Random isotopes in a harmonic body-centred cubic lattice: the zero-point energy

Atoms of mass 1 on an infinite body-centred cubic lattice move in three dimensions. A spring along the unit vector d costs ½K(d·(x_i − x_j))², with K = 4 to first neighbours (4 springs per atom) and K = 1 to second neighbours (3 springs per atom). Independently, with probability 1/2, each atom has its mass multiplied by 9.
Bound the quantum ground-state energy per atom, e, with ħ = 1.

Bounds and ranges, including those in percent, are rounded outwards (lower ends down, upper ends up). Gaps and other percentages come from the printed bounds.

Let ξ = 1 or 1/9 be the factor on an atom's inverse mass, so that ξ_k = ⟨ξᵏ⟩ = 5/9, 41/81, 365/729, 3281/6561. With D the force-constant matrix in mass-weighted coordinates, e = ½ tr √D per atom. This is 5.1174 to 5.1186 if every ξ = 1, and 1.7058 to 1.7062 if every ξ = 1/9. It is jointly concave in the ξ's and, as a trace norm, jointly convex in their square roots. By Jensen's inequality, the uniform crystal with ξ = 5/9 gives e ≤ 3.816, and that with ξ = 4/9 = ⟨√ξ⟩² gives e ≥ 3.411. The latter is also the energy of two pure domains, up to rounding.

At most μ₀ = 3 modes per atom can have ω > 0. The moments μ_k = tr Dᵏ per atom are sums over closed walks on the atoms. Staying has the matrix weight Σ K ddᵀ/m, and stepping along a spring −K ddᵀ/m. Using one atom j times brings a factor ξ_j:
μ₁ = 38ξ₁ = 190/9
μ₂ = (1444/3)ξ₂ + 134ξ₁² = 69254/243
μ₃ = (54872/9)ξ₃ + 5092ξ₁ξ₂ + 128ξ₁³ = 29567020/6561
μ₄ = (2085136/27)ξ₄ + (773984/9)ξ₁ξ₃ + (405478/9)ξ₂² + 14348ξ₁²ξ₂ + (17408/27)ξ₁⁴ ≈ 76386.73

Now 2e sums ω over the modes, and μ_k sums ω²ᵏ. By Hölder's inequality, e ≤ ½√(μ₀μ₁) ≤ 3.980 and e ≥ ½√(μ₁³/μ₂) ≥ 2.872. Polynomials that are nonnegative for ω ≥ 0 and have no odd power beyond ω, summed over the modes, do better:
(ω − 1.5)²(ω − 4)²(ω² + 11ω + 36.25) = ω⁶ − 42.5ω⁴ + 841.5625ω² − 1996.5ω + 1305 ≥ 0, so 3993e ≤ 1305μ₀ + 841.5625μ₁ − 42.5μ₂ + μ₃, or e ≤ 3.526.
ω(ω − 3)²(ω − 4)²(61ω³ + 854ω² + 4309ω + 8232) = 61ω⁸ − 3194ω⁶ + 64621ω⁴ − 762480ω² + 1185408ω ≥ 0, so 2370816e ≥ 762480μ₁ − 64621μ₂ + 3194μ₃ − 61μ₄, or e ≥ 3.127.

Such polynomials with n double roots need the moments up to μ_2n, and the best roots are Gauss nodes. The moments are exact, from an expansion in the fluctuations of ξ with the listed number of terms.
n | μ_2n/μ_(2n−1) | terms | e ≥ | e ≤ | gap/upper bound | seconds from n − 1 to n
2 | 17.0 | 6564 | 3.155 | 3.525 | 10% | 0.03
3 | 18.4 | 101584 | 3.310 | 3.456 | 4.2% | 0.4
4 | 19.2 | 1436580 | 3.382 | 3.444 | 1.8% | 7
The moments haven't caught up with the lower bound from uniform crystals, and 3.411 ≤ e ≤ 3.444.

The random mixture lies at most 0.95% above two pure domains. At other probabilities, with n = 3 or the domains for the lower bound:
probability | μ₁ | μ₂ | e ≥ | e ≤ | excess over domains
0.1 | 1558/45 | 545.03 | 4.7762 (domains) | 4.8032 | at most 0.57%
0.25 | 266/9 | 443.55 | 4.264 (domains) | 4.306 | at most 0.98%
0.75 | 38/3 | 11314/81 | 2.558 (domains) | 2.600 | at most 1.7%
0.9 | 7.6 | 39718/675 | 2.046 (domains) | 2.082 | at most 1.8%